Uncertainty principles compared for a Coulomb-plus-quartic potential on the half-line

A particle on the half-line x > 0, with ψ(0) = 0, has H = −d²/dx² + V with V = x⁴ − 1/x (ħ²/2m = 1). E₀ is its lowest energy. Find which inequalities for the kinetic energy T bound E₀, and how well.

Bounds are rounded outwards (lower ones down, upper ones up). Gaps and percentages come from the rounded numbers as printed.

Writing ψ = xf(x) makes f a radial function in 3 dimensions, with ∇²f = f″ + 2f′/x and weight x².

The radial field x^q has divergence (q + 2)x^(q − 1), so Cauchy–Schwarz gives 4T⟨x^(2q)⟩ ≥ (q + 2)²⟨x^(q − 1)⟩². The power means ⟨x^k⟩^(1/k) grow with k.

Hardy, q = −1. T ≥ (1/4)⟨1/x²⟩, so H ≥ U = x⁴ − 1/x + 1/(4x²), and
  x²(U + 29/30) = x⁶ + 29x²/30 − x + 1/4 = x(x − 1/2)²(x³ + x² + 3x/4 + 1/2) + (81/64)(x − 4/9)² + 13x²/960 ≥ 0
gives E₀ ≥ −29/30 > −0.967.

Coulomb, q = 0. With s = 1/⟨1/x⟩, T ≥ 1/s², while ⟨x⁴⟩ ≥ s⁴ and ⟨1/x⟩ = 1/s. So ⟨H⟩ ≥ F = s⁴ − 1/s + 1/s², and
  s²(F − 11/16) = s⁶ − 11s²/16 − s + 1 = (s − 5/6)²(s⁴ + 5s³/3 + 25s²/12 + 125s/54 + 469/648) + (s − 227/324)² + 1369/209952 ≥ 0
gives E₀ ≥ 11/16 > 0.687.

Heisenberg, q = 1. With s = √⟨x²⟩, T ≥ 9/(4s²). But ⟨1/x⟩ ≥ 1/s points the wrong way for −1/x, so the minimum of s⁴ − 1/s + 9/(4s²), about 2.245, is not shown to be a bound.

Sharing T. A share α holds off the attraction, as αT − ⟨1/x⟩ ≥ −1/(4α) by q = 0, and the rest uses q = 1, with s = √⟨x²⟩ and T ≥ 9/(4s²). The best share is near 0.32. For α = 1/3 the rest is at least F = s⁴ + 3/(2s²), and
  s²(F − 99/40) = s⁶ − 99s²/40 + 3/2 = s²(s² − 9/10)² + (9/5)(s² − 73/80)² + 39/32000 ≥ 0
gives E₀ ≥ −3/4 + 99/40 = 69/40 = 1.725.

Upper bound. The mean energy of any trial state is at least E₀. The state f = e^(−a²x²/2) has ⟨xⁿ⁺²⟩/⟨xⁿ⟩ = (n + 3)/(2a²) and ⟨x⟩ = 2/(√π·a), and kinetic energy 3a²/2. So ⟨H⟩ = 3a²/2 + 15/(4a⁴) − 2a/√π, which has a minimum near a = 1.38, and a = 7/5 gives E₀ ≤ 147/50 + 9375/9604 − 14/(5√π) < 2.337.

So 1.725 ≤ E₀ ≤ 2.337, a gap of 21% of the kinetic energy (2.85). Numerically (uncertified) E₀ ≈ 2.3160. On the same scale the lower bounds −0.967, 0.687 and 1.725 miss it by 115%, 57% and 21%, and the upper by 0.74%.